Quantum free energy of a sextic well with a negative quartic term at T = 1/4

With ħ and Boltzmann's constant 1, H = p²/2 + V on the whole line, and V = (1/2)x⁶ − x⁴ + (1/2)x. Bound F = −T ln Z, where Z = tr e^(−H/T).

Bounds are rounded outwards (lower ones down, upper ones up), and the gaps between them come from the printed numbers, unless stated otherwise.

Take a Gaussian state centred at −3/7 with variances 2/7 in x and 7/8 in p. By Wick, ⟨x⁶⟩ ≈ 1.1754 and ⟨x⁴⟩ ≈ 0.5935, so ⟨H⟩ ≈ 0.4375 + 0.5877 − 0.5935 − 0.2143 ≈ 0.2174. The variances' product is (n + ½)² = 1/4, and that Bose occupation n gives the entropy S = (n + 1)ln(n + 1) − n ln n = 0. Any state has ⟨H⟩ − TS ≥ F (Gibbs–Bogoliubov), so F ≤ 0.2174.

Oscillator states |n⟩ of frequency 20/11 about −5/11 have ⟨H⟩ ≈ 0.20797n³ + 0.56133n² + 1.0687n + 0.21679, whose lowest values are 0.217, 2.055, 6.263, 14.090, 26.783. By Peierls's inequality their Boltzmann factors sum to at most Z, so all those with n ≤ 39 together give F ≤ 0.2167.

From below, V = (22/75)x² + (1/2)x − 3388/3375 + P with P = ((1/2)x² + 7/15)(x² − 22/15)² ≥ 0. Dropping P lowers every level, and leaves a harmonic well with floor −1.21692 at −75/88 and ω² = 44/75. The floor plus T ln(2 sinh(ω/2T)), about −1.21692 + 0.37101, gives F ≥ −0.8460.

Golden–Thompson, tr e^(A+B) ≤ tr e^A e^B, puts F above its classical value: Z ≤ √(T/2π) ∫e^(−V/T). The first factor is 0.1994711, and interval arithmetic puts the integral at most 43.92, so F ≥ −0.5426. Keeping ω²(x + 5/6)²/2 with the kinetic energy, for ω = 5/6, Mehler's kernel gives Z ≤ √(ω/(2π sinh(ω/T))) ∫exp((κ(x + 5/6)² − V)/T) with κ = ω²/2 − Tω tanh(ω/2T) ≈ 0.1532. The first factor is 0.09734, and with κ unrounded the integral is at most 52.22, so F ≥ −0.4065.

Jensen's inequality for paths about their centroid (Feynman–Hibbs) smears V with variance 1/(12T) = 1/3 into (1/2)x⁶ + (3/2)x⁴ + (1/2)x² + (1/2)x − 1/18. The same formula then bounds Z from below, with an integral of at least 1.358643, so F ≤ 0.3264. Binding paths to their centroid with frequency ω = 2 (Feynman–Kleinert) cuts the variance to v = (T/ω²)(u coth u − 1) ≈ 0.18767, where u = ω/2T, and adds T ln(sinh u/u) − ω²v/2 ≈ 0.10472. The potential is then about 0.5x⁶ + 0.4075x⁴ − 0.3336x² + 0.5x + 0.04863. Unrounded, it gives an integral of at least 2.500, so F ≤ 0.1740.

Another split, picked for its gap in a larger basis, is V = (11/8)x² + (1/2)x − 605/216 + P with P = ((1/2)x² + 5/6)(x² − 11/6)². Now keep P, and let Π project on the harmonic well's lowest states. The levels of ΠHΠ bound F from above. Replacing P by the smaller PΠ(ΠPΠ)⁻¹ΠP (Bazley–Fox) bounds it from below, and changes only finitely many harmonic levels, so the rest sum exactly. Gaps are relative to the estimated mean energy above V's minimum, Δ ≈ 1.25.
states | F ≥ | F ≤ | gap/Δ | time
2 | −0.146 | 0.226 | 30% | <0.01 s
4 | −0.019 | 0.151 | 14% | <0.01 s
6 | 0.030 | 0.088 | 4.6% | <0.01 s
8 | 0.046 | 0.071 | 2.0% | <0.01 s
12 | 0.0537 | 0.0588 | 0.41% | <0.01 s
16 | 0.0551 | 0.0564 | 0.10% | <0.01 s
24 | 0.055674 | 0.055750 | 0.0061% | <0.01 s
32 | 0.055698 | 0.055709 | 0.00088% | <0.01 s
With 16 states the first levels lie in [0.058, 0.060], [1.144, 1.148], [2.87, 2.89], [5.22, 5.27], [7.99, 8.11]. With the first split, 12 states would leave an unrounded gap of 6.7% of Δ.

These are the bounds on F over a range of temperatures, with each simple method's parameters chosen anew.
T | harmonic: F ≥ | classical: F ≥ | Mehler: F ≥ | 32 states | Gaussian: F ≤ | Peierls: F ≤ | Hibbs: F ≤ | Kleinert: F ≤
1 | −1.398 | −0.535 | −0.481 | [−0.280, −0.279] | 0.025 | −0.032 | −0.235 | −0.248
1/2 | −0.956 | −0.382 | −0.306 | [0.003, 0.004] | 0.205 | 0.201 | 0.121 | 0.075
1/4 | −0.846 | −0.543 | −0.407 | [0.055, 0.056] | 0.218 | 0.217 | 0.327 | 0.174
1/8 | −0.835 | −0.764 | −0.560 | [0.058, 0.059] | 0.218 | 0.217 | 1.296 | 0.206
1/16 | −0.834 | −0.928 | −0.676 | [0.058, 0.059] | 0.218 | 0.217 | 12.746 | 0.214